Which solvable potential comes closest to a shifted logarithmic potential?

In the continuum in three dimensions, H = −∇² + V(r) (ħ = 1, mass ½), with V(r) = 10 ln(1 + r). With n radial nodes, bound the levels (n = 0, ℓ = 1), (n = 0, ℓ = 2), (n = 1, ℓ = 1) and (n = 2, ℓ = 0) by pointwise comparison with solvable potentials. Errors, in brackets, are relative to the kinetic energy.

Bounds are rounded outwards (lower ones down, upper ones up). Errors and the gap come from the printed numbers.

Let U be V plus the centrifugal term. If U − W ≥ c everywhere, min–max puts each level above c plus W's level, and U − W ≤ c puts it below. Each c is proved in interval arithmetic, for rounded parameters. Only some of the forms tried are listed. On each side the last is the best, leaving aside any that barely improves on a simpler one. Errors are measured from the middle of the node count's interval.

For n = 0, ℓ = 1, U = 10 ln(1 + r) + 2/r², and a validated node count gives 11.4155 < E < 11.4156, with a kinetic energy near 2.83.
- The Coulomb form, W = s(s − 1)/r² − b/r, has the level −b²/(2n + 2s)². With s = 2 and b = 6.63: W = 2/r² − 6.63/r and U − W ≥ 13.409, tightest at r ≈ 1.2. Adding −(6.63/4)² ≈ −2.747 gives E ≥ 10.66 (27%).
- The Pöschl–Teller form, W = α²s(s − 1)/sinh²(αr) − α²b(b + 1) sech²(αr), has the level −α²(b − s − 2n)² if b > s + 2n. With α = 0.54, s = 1.82 and b = 5.23: W = 0.43518384/sinh²(0.54r) − 9.50117364 sech²(0.54r) and U − W ≥ 14.7368, tightest at r ≈ 0.77 and 1.8. Adding −(0.54·3.41)² ≈ −3.3908 gives E ≥ 11.346 (2.5%).
- From below, the search found no gain from moving s away from 2 in the Coulomb form.
- The oscillator form, W = s(s − 1)/r² + b²r², has the level b(4n + 2s + 1). With s = 2 and b = 1.19: W = 2/r² + 1.4161r² and U − W ≤ 5.984, tightest at r ≈ 1.4. Adding 1.19·5 ≈ 5.950 gives E ≤ 11.94 (19%).
- The trigonometric Rosen–Morse form, W = s(s − 1)α²/sin²(αr) − bα cot(αr), has the level −b²/(2n + 2s)² + α²(n + s)² inside a wall at π/α. With α = 0.65, s = 2.59 and b = 8.03: W = 1.73989725/sin²(0.65r) − 5.2195 cot(0.65r) and U − W ≤ 11.0731, tightest at r ≈ 0.80 and 1.8. Adding 1.6835² − (8.03/5.18)² ≈ 0.4311 gives E ≤ 11.505 (3.2%).
- From above, the search found no gain from moving s away from 2 in the oscillator form.
The gap is 5.6%. This is how far the two best curves lie from U:
r | 0.53 | 0.89 | 1.4 | 1.9 | 2.6
probability inside r | 2% | 15% | 53% | 83% | 98%
Pöschl–Teller, below | 0.229 | 0.013 | 0.032 | 0.004 | 0.289
trigonometric Rosen–Morse, above | 0.408 | 0.010 | 0.032 | 0.002 | 0.358

For n = 0, ℓ = 2, U = 10 ln(1 + r) + 6/r², and a validated node count gives 13.6025 < E < 13.6026, with a kinetic energy near 3.20.
- Coulomb, with s = 3 and b = 10.6: W = 6/r² − 10.6/r and U − W ≥ 16.167, tightest at r ≈ 1.7. Adding −(10.6/6)² ≈ −3.121 gives E ≥ 13.04 (18%).
- Pöschl–Teller, with α = 0.41, s = 2.72 and b = 7.24: W = 0.78643904/sinh²(0.41r) − 10.02844256 sech²(0.41r) and U − W ≥ 16.9968, tightest at r ≈ 1.2 and 2.3. Adding −(0.41·4.52)² ≈ −3.4344 gives E ≥ 13.562 (1.3%).
- Oscillator, with s = 3 and b = 0.937: W = 6/r² + 0.877969r² and U − W ≤ 7.48, tightest at r ≈ 1.9. Adding 0.937·7 ≈ 6.559 gives E ≤ 14.04 (14%).
- Trigonometric Rosen–Morse, with α = 0.46, s = 3.8 and b = 12.8: W = 2.251424/sin²(0.46r) − 5.888 cot(0.46r) and U − W ≤ 13.4247, tightest at r ≈ 1.2 and 2.3. Adding 1.748² − (12.8/7.6)² ≈ 0.2189 gives E ≤ 13.644 (1.3%).

For n = 1, ℓ = 1, U = 10 ln(1 + r) + 2/r², and a validated node count gives 14.723 < E < 14.724, with a kinetic energy near 3.31.
- Coulomb, with s = 2 and b = 10.6: W = 2/r² − 10.6/r and U − W ≥ 16.167, tightest at r ≈ 1.7. Adding −(10.6/6)² ≈ −3.121 gives E ≥ 13.04 (51%).
- Pöschl–Teller, with α = 0.41, s = 1.76 and b = 7.78: W = 0.22485056/sinh²(0.41r) − 11.48264204 sech²(0.41r) and U − W ≥ 17.309, tightest at r ≈ 0.75 and 2.8. Adding −(0.41·4.02)² ≈ −2.717 gives E ≥ 14.59 (4.0%).
- Oscillator, with s = 2 and b = 0.78: W = 2/r² + 0.6084r² and U − W ≤ 8.734, tightest at r ≈ 2.4. Adding 0.78·9 ≈ 7.020 gives E ≤ 15.76 (31%).
- Trigonometric Rosen–Morse, with α = 0.48, s = 2.83 and b = 11: W = 1.19321856/sin²(0.48r) − 5.28 cot(0.48r) and U − W ≤ 13.57, tightest at r ≈ 0.79 and 2.9. Adding 1.8384² − (11/7.66)² ≈ 1.318 gives E ≤ 14.89 (5.0%).

For n = 2, ℓ = 0, U = 10 ln(1 + r), and a validated node count gives 15.842 < E < 15.843, with a kinetic energy near 3.43.
- Pöschl–Teller, with α = 0.44, s = 0.87 and b = 7.92: W = −0.02189616/sinh²(0.44r) − 13.67714304 sech²(0.44r) and U − W ≥ 17.266, tightest at r ≈ 0.34 and 3.1. Adding −(0.44·3.05)² ≈ −1.801 gives E ≥ 15.46 (11%).
- Oscillator, with s = 1 and b = 0.678: W = 0.459684r² and U − W ≤ 9.748, tightest at r ≈ 2.8. Adding 0.678·11 ≈ 7.458 gives E ≤ 17.21 (40%).
- Trigonometric Rosen–Morse, with α = 0.5, s = 1.96 and b = 8.88: W = 0.4704/sin²(0.5r) − 4.44 cot(0.5r) and U − W ≤ 13.762, tightest at r ≈ 0.51 and 3.4. Adding 1.98² − (8.88/7.92)² ≈ 2.663 gives E ≤ 16.43 (17%).

By these comparisons, the step from (n = 0, ℓ = 2) up to (n = 1, ℓ = 1) is between 0.94 and 1.33, which proves their order.